Free energy of a spin-1 Heisenberg cluster of seven sites

Quantum spins a, b, c, d, e, f, g of size 1 have H = ΣJ S·S′ = a·b + a·d + a·e + a·f + 2 (b·c + b·f + c·d + c·f + d·e + e·g). With ħ and Boltzmann's constant 1, bound F = −T ln Z at T = 3.

Bounds are rounded outwards (lower ones down, upper ones up), and the gaps between them come from the printed numbers.

There are 3⁷ = 2187 states. With X = S(S + 1) = 2, the means mₙ of Hⁿ over them are m₁ = 0, m₂ = ΣJ²XX′/3 = (4×2² + 6×4×2²)/3 = 112/3 and, with three triangles, abf, ade and bcf, m₃ = (2/3)ΣΠ(JX) − ΣJ³XX′/6 = (2/3)(2×16 + 64) − 208/6 = 88/3. Exact integer traces give the next ones as 33344/9, 230120/27, 4854448/9, 59162936/27.

Adding angular momenta, a·(b + d + e + f) ≥ −5, 2 (b·c + b·f + c·f) ≥ −6, 2 d·(c + e) ≥ −6 and 2 e·g ≥ −4, so H ≥ −21. Parallel spins give the ceiling 16.

Z/2187 is the mean over the spectrum of φ(x) = exp(−(1/3)x), whose derivatives alternate in sign. A Gauss, Radau or Lobatto rule replaces the spectrum by a few weighted nodes with the same first K moments. It fixes none, one or both of those two ends as nodes, and the others are the roots of an orthogonal polynomial. By Hermite's remainder it overestimates Z if it has a node at −21, and otherwise underestimates it.
K = 2: Radau gives (16/205) φ(−21) + (189/205) φ(16/9) ≈ 85.59 + 0.51, so F ≥ −36.438.
   Radau gives (48/55) φ(−7/3) + (7/55) φ(16) ≈ 1.8996 + 0.0006, so F ≤ −24.996.
K = 3: Lobatto gives 0.03434 φ(−21) + 0.8808 φ(−81/112) + 0.08488 φ(16) ≈ 37.66 + 1.12 + 0.0004, so F ≥ −34.045.
   Gauss, from the roots of 42x² − 33x − 1568, gives 0.532082 φ(−5.72986) + 0.46792 φ(6.5156) ≈ 3.59303 + 0.05333, so F ≤ −26.952.
K = 4: Radau, from the roots of 52941x² − 203763x − 1688168, gives 0.011115 φ(−21) + 0.6344 φ(−4.041) + 0.3545 φ(7.890) ≈ 12.189 + 2.440 + 0.026, so F ≥ −31.126.
   Radau, from the roots of 3246x² + 12894x − 85147, gives 0.36226 φ(−7.4794) + 0.5999 φ(3.507) + 0.03785 φ(16) ≈ 4.3830 + 0.1864 + 0.0002, so F ≤ −27.629.
K = 5: Lobatto, from the roots of 645339x² + 824411x − 18185828, gives 0.004861 φ(−21) + 0.4595 φ(−5.986) + 0.5063 φ(4.708) + 0.02931 φ(16) ≈ 5.331 + 3.379 + 0.105 + 0.0001, so F ≥ −29.601.
   Gauss, from the roots of x³ − 1.9741x² − 97.687x + 44.366, gives 0.21991 φ(−9.1860) + 0.6175 φ(0.4510) + 0.1626 φ(10.71) ≈ 4.700 + 0.531 + 0.005, so F ≤ −28.037.
K = 6: Radau, from the roots of x³ − 5.675x² − 83.44x + 162.4, gives 0.0020462 φ(−21) + 0.30568 φ(−7.765) + 0.57313 φ(1.796) + 0.11914 φ(11.64) ≈ 2.244 + 4.068 + 0.315 + 0.002, so F ≥ −28.746.
   Radau, from the roots of x³ + 5.065740x² − 69.72284x − 140.2982, gives 0.1377540 φ(−10.45218) + 0.54635 φ(−1.8539) + 0.2970 φ(7.240) + 0.01889 φ(16) ≈ 4.4896 + 1.0136 + 0.0266 + 0.0001, so F ≤ −28.201.

Twenty traces took 5 s. Gaps are relative to −T ln 2187 − F, which is 5.22 at the last row's midpoint, and some odd K are skipped.
K | F ≥ | F ≤ | gap
6 | −28.746 | −28.201 | 10%
7 | −28.428 | −28.263 | 3.2%
8 | −28.334 | −28.287 | 0.90%
9 | −28.305 | −28.293 | 0.23%
10 | −28.2977 | −28.2951 | 0.050%
12 | −28.29574 | −28.29563 | 0.0021%
14 | −28.2956589 | −28.2956555 | 6.5×10⁻⁵%
For the lower bound at K = 6, the bond-by-bond floor −32 gives −30.345, and the floor −15.63 from a certified diagonalization gives −28.447.

The susceptibility has χT = tr M²e^(−H/T)/Z, with M = ΣSᶻ. The same rules bound that trace, on the spectrum weighted by M², and it is divided by the opposite bound on Z. The mean of M² over all states is ΣX/3 = 14/3, that of M²H is (2/9)ΣJXX′ = 128/9, and higher powers of H give 5968/27, 15728/9, 747184/27, 74465456/243. With K = 12:
T | F ≥ | F ≤ | χT ≥ | χT ≤
12 | −93.795 | −93.794 | 3.639 | 3.640
6 | −49.043 | −49.042 | 2.893 | 2.894
3 | −28.296 | −28.295 | 1.979 | 1.980
3/2 | −19.85 | −19.79 | 1.15 | 1.27
3/4 | −18.64 | −16.70 | 0.04 | 19.86